11 to 53 fermions held together by gravity

N identical fermions move in the three-dimensional continuum at zero total momentum, with H = Σpᵢ²/2m + Σv(rᵢⱼ) over all pairs and v(r) = −1/r. Units are ħ = m = 1. They have three spin states. Bound the bottom E of the spectrum when these hold 4 + 4 + 3, 6 + 6 + 6 or 18 + 18 + 17 particles.

Bounds are rounded outwards (lower ones down, upper ones up), with each boson energy in the summary rounded up. Gaps come from the printed numbers.

Pairs. At zero total momentum H is the sum over pairs of ap² + v with a = 2/N (Hall–Post), so an even pair is above that operator's lowest even level, and an odd pair above its lowest odd one (0 if there is none). Even pairs outnumber odd ones by at most Σ(column − row) over the Young diagram whose columns are the spin populations.
Stars. H is also half the sum, over each choice of a central particle, of the others moving independently around it in ap² + v with a = 1/(N − 1) (Lévy-Leblond). They must fill its levels by Pauli's rule. Let Fₙ be the sum of the lowest n states; labels such as 1p count the levels within a partial wave. A spin state with n particles then contributes [(N − n)Fₙ + nFₙ₋₁]/2.
Upper bounds come from determinants of oscillator orbitals, the lowest being exp(−r²/2s), filled in the order x, y, z, xx, xy, xz, yy, …. With Q quanta, their internal kinetic energy is (Q + (3/2)(N − 1))/2s, and their potential energy is a sum of Talmi integrals Iₖ, the means of v in the densities r²ᵏ exp(−r²/2s). As v is concave in r², any tangent α + λr² lies above it, and that solvable problem bounds E from the same side (envelope theory).

N = 4 + 4 + 3. At a = 2/11 the even and odd levels are −11/8 and −11/32. The diagram gives −5, so at least 30 of the 55 pairs are odd, and E ≥ 25 × (−11/8) + 30 × (−11/32) ≥ −44.69. At a = 1/10 the lowest states are at or above −5/2 (1s) and −5/8 (2s, 1p ×3), so E ≥ 7 F₄ + 8 F₃ + 1.5 F₂ = 7 × (−35/8) + 8 × (−15/4) + 1.5 × (−25/8) ≥ −65.32. The determinant has Q = 8 and ⟨H⟩ = 11.5/s + (79/4)I₀ + (53/2)I₁ + (35/4)I₂. At s = 0.469, I₀, I₁, … ≈ −1.165074, −0.7767162, −0.6213730, so ⟨H⟩ ≈ 24.5203 − 49.0302 and E ≤ −24.50. The tangent at r = 1.93 has α ≈ −0.7772 and λ ≈ 0.06955, so E ≤ 55α + 23√(22λ) ≤ −14.29.

N = 6 + 6 + 6. At a = 1/9 the even and odd levels are −9/4 and −9/16. The diagram gives −27, so at least 90 of the 153 pairs are odd, and E ≥ 63 × (−9/4) + 90 × (−9/16) ≥ −192.4. At a = 1/17 the lowest states are at or above −17/4 (1s), −17/16 (2s, 1p ×3) and −17/36 (3s), so E ≥ 18 F₆ + 9 F₅ = 18 × (−323/36) + 9 × (−17/2) ≥ −238.0. The determinant has Q = 21 and ⟨H⟩ = 23.25/s + (2691/64)I₀ + (1131/16)I₁ + (381/32)I₂ + (303/16)I₃ + (603/64)I₄. At s = 0.291, I₀, I₁, … ≈ −1.479, −0.9861, −0.7888, −0.6762, −0.6010, so ⟨H⟩ ≈ 79.90 − 159.75 and E ≤ −79.8. The tangent at r = 1.66 has α ≈ −0.9036 and λ ≈ 0.1093, so E ≤ 153α + 46.5√(36λ) ≤ −46.0.

N = 18 + 18 + 17. At a = 2/53 the even and odd levels are −53/8 and −53/32. The diagram gives −390, so at least 884 of the 1378 pairs are odd, and E ≥ 494 × (−53/8) + 884 × (−53/32) ≥ −4737. At a = 1/52 the lowest states are at or above −13 (1s), −13/4 (2s, 1p ×3), −13/9 (3s, 2p ×3, 1d ×5) and −13/16 (4s, 3p ×3), so E ≥ 35 F₁₈ + 36 F₁₇ + 8.5 F₁₆ = 35 × (−169/4) + 36 × (−663/16) + 8.5 × (−325/8) ≥ −3316. The determinant has Q = 114 and ⟨H⟩ ≈ 96/s − 664.3/√s. At s = 0.0835, ⟨H⟩ ≈ 1150 − 2299 and E ≤ −1149. The tangent at r = 1.03 has α ≈ −1.456 and λ ≈ 0.4576, so E ≤ 1378α + 192√(106λ) ≤ −669.

Summary. The first bound puts every pair in the even level. The gap is between the best lower bound and the upper one, relative to the size of the lower bound.
N | no Pauli rule | parity | stars | upper bound | gap
4 + 4 + 3 | −75.63 | −44.69 | −65.32 | −24.50 | 45% (parity)
6 + 6 + 6 | −344.3 | −192.4 | −238.0 | −79.8 | 59% (parity)
18 + 18 + 17 | −9130 | −4737 | −3316 | −1149 | 65% (stars)
Subtracting the energy of a Gaussian state of as many bosons proves that antisymmetry costs at least −44.69 + 64.19 = 19.50 for N = 11, −192.4 + 292.2 = 99.8 for N = 18 and −3316 + 7749 = 4433 for N = 53.